An exciton in a dielectric quantum well

Both carriers lie in the midplane of a slab of width L = 1, with 7/3 times its surroundings' permittivity, so v = 1/r + 2Σ 0.4ⁿ/√(r² + n²) over n ≥ 1. In excitonic units the relative motion in the continuum plane has H = −½∇² + V, with V = −v. Enclose E, the lowest level with angular momentum m = 3.

Bounds are rounded outwards (lower ones down, upper ones up), and coefficients so as to lower each tangent and raise the parabola. Gaps and percentages come from the printed numbers.

On radial functions, with measure r dr, H = −½(d²/dr² + (1/r)d/dr) + 4.5/r² + V. Near 0, v ≈ 1/r + 1.022, and far out v ≈ (7/3)/r − (70/27)/r³. Since V ≥ −(7/3)/r, the Coulomb level with no nodes, n = 7/2, gives E ≥ −(7/3)²/(2·3.5²) = −2/9. V is convex in 1/r, so it lies above its tangent at r = 5.8, −0.018 − 2.168/r. Hence E ≥ −0.018 − 2.168²/(2·3.5²) ≥ −0.2099. V is concave in r², so it lies below the parabola −0.4598 + 0.00274r² that touches at r = 7.4. Its frequency is ω = √0.00548, so E ≤ −0.4598 + 4ω ≤ −0.1636.

The positive function ψ = r³ (r + 0.59)^(0.2006) exp(−0.64r) has
  Hψ/ψ = V − 0.2048 + 1.05/r + 1.318384/(r + 0.59) + 0.08017982/(r + 0.59)².
Interval arithmetic shows that this exceeds −0.208 everywhere, so by Barta's theorem E does too.
Some values, each from the unrounded v:
r | r·v | V | tangent | parabola | Hψ/ψ
0.2 | 1.20 | −6.01 | −10.9 | −0.460 | 0.837
0.7 | 1.61 | −2.30 | −3.12 | −0.458 | 0.0701
2 | 2.05 | −1.02 | −1.10 | −0.449 | −0.182
3 | 2.16 | −0.721 | −0.741 | −0.435 | −0.202
5 | 2.25 | −0.451 | −0.452 | −0.391 | −0.207
7 | 2.29 | −0.327 | −0.328 | −0.326 | −0.207
10 | 2.31 | −0.231 | −0.235 | −0.186 | −0.206
20 | 2.33 | −0.116 | −0.126 | 0.636 | −0.204
30 | 2.33 | −0.0777 | −0.0903 | 2.01 | −0.204

Temple's E ≥ ⟨H⟩ − variance/(ρ − ⟨H⟩) needs a floor ρ under all but one level of m = 3. The tangent at r = 9, with n = 9/2, gives −0.0059 − 2.253²/(2·4.5²) ≥ −0.1313. That is used as ρ. The trial φ = r³ (1 + (311/700)r)exp(−0.73r) has Hφ = r³ (13103/17500 − (1657319/14000000)r)exp(−0.73r) + (V + 1/r)φ, so ⟨H⟩ ≈ 0.1855 − 0.3914 = −0.2059, the first term being kinetic, with variance 4.06e-5. Subtracting 4.06e-5/0.0746 gives E ≥ −0.2065.

Lehmann's and Ritz's bounds from r³ (1 + (α − 2/7)r)exp(−αr), with a geometric sequence of α chosen afresh in each row. The moments (uncertified) are Ritz's, and the variance is that of the mixture with the highest Temple bound. Gaps are relative to the binding at the best upper bound.
functions | first α | ratio | ⟨r⟩ | ⟨v⟩ | variance | lower | upper | gap/binding | seconds, given the α
1 | 0.73 | – | 6.47 | 0.391 | 4.1e-5 | −0.20647 | −0.20592 | 0.0027 | 0.006
2 | 0.63 | 1.3 | 6.55 | 0.390 | 4.9e-6 | −0.206104 | −0.206038 | 3.2e-4 | 0.005
3 | 0.46 | 1.5 | 6.55 | 0.390 | 1.1e-6 | −0.206057 | −0.206044 | 6.3e-5 | 0.005
5 | 0.6 | 1.2 | 6.54 | 0.390 | 1.9e-8 | −0.20604880 | −0.20604860 | 9.7e-7 | 0.007

So −0.20604880 ≤ E ≤ −0.20604860. Half of the variance comes from r < 2.6 with one function, and from r < 2.0 with 5. Relative to the binding energy, the earlier lower bounds fall short of the best upper one by 7.8% (Coulomb), 1.9% (tangent) and 0.95% (Barta).

Varying L:
L | tangent | parabola | lower | upper
0.35 | −0.2204 | −0.169 | −0.21914 | −0.21913
0.7 | −0.2153 | −0.1665 | −0.21253 | −0.21252
1 | −0.2099 | −0.1636 | −0.20605 | −0.20604
1.4 | −0.2022 | −0.1593 | −0.19746 | −0.19745
2.8 | −0.1778 | −0.1439 | −0.17213 | −0.17212